Completing the square for LiHe₂H₃⁹⁺ as a centred trigonal bipyramid

Nucleus 1 (charge 3) is at (0,0,0); nuclei 2–4 (charge 1) are at height z = 0, 1.5 from the z axis, at azimuths 0°, 120° and 240°; nucleus 5 (charge 2) is at (0,0,1.5); nucleus 6 (charge 2) is at (0,0,−1.5). They are held fixed. An electron in ℝ³, at distances r₁, …, r₆ from them, has H = −½Δ − 3/r₁ − 1/r₂ − 1/r₃ − 1/r₄ − 2/r₅ − 2/r₆ in atomic units. We bound its ground energy E from below by an inequality that holds point by point.

Bounds are rounded outwards (lower ones down, upper ones up). Gaps, and the percentages of them closed, come from the printed numbers.

For any real vector field F, ‖∇ψ + Fψ‖² ≥ 0 shows that E is at least the infimum of W = V + ½div F − ½|F|², V being H's potential. With unit vectors uᵢ pointing away from the nuclei, div uᵢ = 2/rᵢ. So F = 3u₁ + u₂ + u₃ + u₄ + 2u₅ + 2u₆ cancels V exactly, but reaches |F| = 10 far away and proves only E ≥ −50.

The point group D₃h makes the sites within {2–4} and {5,6} equivalent. The distances are
site | to 1 | to 2 | to 3 | to 4 | to 5 | to 6
1 | 0 | 1.5 | 1.5 | 1.5 | 1.5 | 1.5
2 | 1.5 | 0 | 2.60 | 2.60 | 2.12 | 2.12
5 | 1.5 | 2.12 | 2.12 | 2.12 | 0 | 3

Keep those cusps but let F = Σ fᵢuᵢ weaken with tᵢ = rᵢ/(rᵢ + 1.5). Then V + ½div F = Σ [(fᵢ − Zᵢ)/rᵢ + ½uᵢ·∇fᵢ], Zᵢ being the charges. Tuning the coefficients, and then searching among round ones nearby, gives
f₁ = 3 − 2.5t₁ + 3t₁² + 3.5t₁(t₂+t₃+t₄) + 3t₁(t₅+t₆),
f₂ = 1 − 3.5t₂ − 3t₂² + 0.5t₂t₁ − t₂(t₃+t₄) + 3.5t₂(t₅+t₆),
f₅ = 2 − 5t₅ − 6.5t₅² + 1.5t₅t₁ + 0.5t₅(t₂+t₃+t₄) − 1.5t₅t₆,
and the others by symmetry. Far away every t is 1, so Σ fᵢ = 20 + 3×0 + 2×(−8) = 4 and W = −8. At some nearer points, in floating point, with W from the two rounded columns before it:
point | all tᵢ | all fᵢ | V + ½div F | ½F² | W
midway 1–2 | 0.33 0.33 0.57 0.57 0.53 0.53 | 5.27 0.41 −0.28 −0.28 −2.22 −2.22 | −5.041 | 3.023 | −8.064
midway 1–5 | 0.33 0.53 0.53 0.53 0.33 0.60 | 5.28 −0.43 −0.43 −0.43 −0.26 −2.86 | −6.328 | 2.204 | −8.532
midway 2–5 | 0.41 0.41 0.59 0.59 0.41 0.61 | 6.05 0.12 −0.44 −0.44 −0.98 −3.02 | −5.319 | 3.639 | −8.958
midway 2–3 | 0.33 0.46 0.46 0.60 0.53 0.53 | 5.34 0.03 0.03 −0.42 −2.20 −2.20 | −4.825 | 4.351 | −9.176
1.5 beyond 2, seen from the centroid | 0.67 0.50 0.73 0.73 0.69 0.69 | 9.98 0.36 −0.26 −0.26 −3.91 −3.91 | −2.283 | 4.100 | −6.383
At a nucleus W stays finite, but can depend on the direction of approach: −9.42 at 1, −6.95 ± 1.95 at 2 and −9.32 ± 0.05 at 5. The lowest value that a search finds is −9.473, at the distances 0.31, 1.4, 1.8, 1.4, 1.7, 1.4 from the nuclei. Points prove nothing between them, so interval arithmetic covers space, up to symmetry, with about 80000 boxes, and proves W ≥ −9.48 in all of them and beyond. Hence E ≥ −9.48.

W is concave in the coefficients, so tuning them is a convex problem. The proved floors below come from unrounded coefficients, tuned with a penalty on their size and a margin far away to spare boxes; the last column is the optimum without those, on sample points and uncertified. If ten million boxes give no proof, the penalty is raised, and the table counts only the last try. Gaps are measured from the top of −9.188 ≤ E ≤ −9.155, which 19 Sturmian shells give in 3.1 s.
terms in fᵢ | coefficients | E ≥ | gap/(−E) | boxes | time | optimum
tᵢ | 3 | −11.3 | 23% | 2000 | 0.2 s | −11.2
up to tᵢ² | 6 | −10.6 | 16% | 100000 | 0.4 s | −10.5
up to tᵢ⁴ | 12 | −9.4 | 2.7% | 8000000 | 11 s | −9.36
up to tᵢ², tᵢtⱼ | 14 | −9.32 | 1.8% | 3000000 | 12 s | −9.25
up to tᵢ³, tᵢtⱼ | 17 | −9.32 | 1.8% | 200000 | 1.3 s | −9.22
up to tᵢ⁴, tᵢtⱼ, tᵢ²tⱼ, tᵢtⱼ² | 36 | −9.226 | 0.78% | 10000000 | 37 s | −9.180
Row 5's own tuning proved only −9.42, so it shows the floor of an earlier field in its family.

From the optimum −10.5, two more powers of tᵢ close 85% of the gap, and the products tᵢtⱼ instead close 93%. Leaving out one product and its symmetric partners lowers the optimum −9.25 to −9.28 for t₁t₂ (1.5 apart) and −9.28 for t₁t₅ (1.5 apart), but widens the fourth row's optimal gap by under a fifth for t₂t₃ (2.60 apart), t₂t₅ (2.12 apart) or t₅t₆ (3 apart).